Delsarte–Yudin and Cohn–Woo three-point bounds for 37 particles on the sphere S⁷ with the Coulomb repulsion 1/r

N = 37 classical particles lie on the unit sphere in ℝ⁸, and r is the chord between two. The energy E sums 1/r over all 666 pairs, and E₀ is its minimum.

Bounds are rounded outwards (lower ones down, upper ones up). The percentages that pairs and triples leave or close come from the printed bounds.

With t = x·y = 1 − r²/2, a pair has f(t) = 1/(2 − 2t)^(1/2). The zonal polynomials of S⁷ are P₁ = t, P₂ = (8t² − 1)/7, P₃ = (10t³ − 3t)/7, P₄ = (40t⁴ − 20t² + 1)/21, … By the addition theorem, each structure factor S_k = 1 + (2/37) Σ_pairs P_k(t) is a sum of squares. For h = Σ c_k P_k,
E = 684.5 c₀ − 18.5 h(1) + Σ_pairs (f − h) + 18.5 Σ_(k≥1) c_k S_k,
so E₀ ≥ 684.5 c₀ − 18.5 h(1) if h ≤ f and c₁, c₂, … ≥ 0.

Where should h touch f? The uniform moments are ⟨t^j⟩ = 0, 1/8, 0, 3/80, … If S₁ to S_m vanished, a particle's 36 partners would have Σ t^j = 37⟨t^j⟩ − 1 = −1, 29/8, −1, 31/80, … up to j = m. Rule m, the Gauss or Radau quadrature for these sums, puts w partners at each root t of a polynomial. As f's derivatives are nonnegative, its Hermite interpolant there is an h ≤ f. Each has c_k ≥ 0, and proves E₀ ≥ 18.5 Σ w f. The last column is the rule's own 1 + Σ w P_(m+1)(t), which no real configuration can make negative. All entries are calculated from the unrounded t and w.
m | polynomial | t (w) | f(t) | lower bound | S_(m+1)
1 | 36t + 1 | −1/36 (36) | 0.6975 | 464.5 | −4.1
2 | (t + 1)(40t − 3) | −1 (3.44), 3/40 (32.56) | 0.5000, 0.7352 | 474.67 | −3.5
3 | 32t² + 8t − 3 | −0.456 (12.71), 0.206 (23.29) | 0.5861, 0.7934 | 479.663 | 0.39
At m = 4 the rule needs w = −0.54 at t = −1. Rule 3 has S₅ = 2.0, S₆ = 1.3, S₇ = 0.37, S₈ = 0.90, S₉ = 1.3, and nothing negative up to k = 16, so by duality those degrees add nothing.

For an explicit h of degree 3, round the nodes to −0.5, −0.5, 0.2, 0.2 (doubled where h is tangent). Calculated unrounded and shown to 6 decimals, f's divided differences are
order 0: 0.57735, 0.57735, 0.790569, 0.790569
order 1: 0.19245, 0.304599, 0.494106
order 2: 0.160212, 0.270724
order 3: 0.157874
h = 0.57735 + 0.19245(t + 0.5) + 0.160212(t + 0.5)² + 0.157874(t + 0.5)²(t − 0.2)
= 0.705735 + 0.360556t + 0.286512t² + 0.157874t³
= 0.741549 + 0.407919 P₁ + 0.250698 P₂ + 0.110512 P₃.
Here f − h = (t + 0.5)²(t − 0.2)² f⁽⁴⁾(ξ)/24 ≥ 0, h(1) = 1.51068 and E₀ ≥ 479.64.

Could real particles follow rule 3? Call its shells A, B. The polynomials ℓ_a = Σ ℓ_ak P_k that are 1 on shell a and 0 on the others are 0.311 − 1.5119 P₁, 0.689 + 1.5119 P₁. Sums of their products would be uniform averages, so a pair in shell c, at t, would carry 37 Σ ℓ_ak ℓ_bk P_k(t)/n_k − ℓ_a(1)δ_bc − ℓ_b(1)δ_ac triangles with the other sides a and b, where n_k = 1, 8 counts harmonics. The table uses the unrounded t and ℓ.
ab on c | Gram determinant | count
AA on A | 0.188 | 1.163
AB on A | 0.628 | 10.545
BB on A | 0.669 | 12.746
AA on B | 0.628 | 5.754
AB on B | 0.669 | 6.955
BB on B | 0.89 | 15.337
The counts aren't all integers. About one particle, each of its B partners would see others at azimuthal cosines −0.52 (×6.955), 0.171 (×15.337), so (from the unrounded values) their structure factors on S⁶ would start 0, 0, 0.15, 0.85, 1.97, 0.99.

For three distinct particles x, y, z let u = x·y, v = x·z, p = y·z − uv and q = (1 − u²)(1 − v²). The zonal polynomials of the azimuths about x become Q₀ = 1, Q₁ = p, Q₂ = (7p² − q)/6, Q₃ = (3p³ − pq)/2, Q₄ = (33p⁴ − 18p²q + q²)/16, Q₅ = (143p⁵ − 110p³q + 15pq²)/48, … Averaged over triples, M_k[i, j] = 35⟨u^i v^j Q_k⟩ + ⟨u^(i+j) (1 − u²)^k⟩ is positive semidefinite, by the same addition theorem, and the Gram determinant requires q ≥ p². A semidefinite program adds this up to total degree D, and interval arithmetic verifies its bound.
D | moments | nearest shells t (w) with w > 0.06, uncertified | lower bound | seconds
6 | 22 | −0.46 (12.7), 0.21 (23.3) | no gain | 0.1
8 | 40 | −0.46 (12.7), 0.21 (23.3) | no gain | 0.4
10 | 66 | −0.46 (12.7), 0.21 (23.3) | no gain | 0.7
12 | 101 | −0.46 (12.7), 0.21 (23.3) | no gain | 1.7

The best of 1000 numerical descents has, numerically, 12 kinds of site, with t from −0.64 to 0.395. Its verified energy gives 479.663 ≤ E₀ ≤ 479.982. Random positions average 501.20, so the correlation energy (the amount that the upper bound saves) is 21.22. Pairs alone leave 1.5% of the correlation energy. Triples close 0% of that at D = 6, 0% at D = 8, 0% at D = 10 and 0% at D = 12, leaving 1.5%.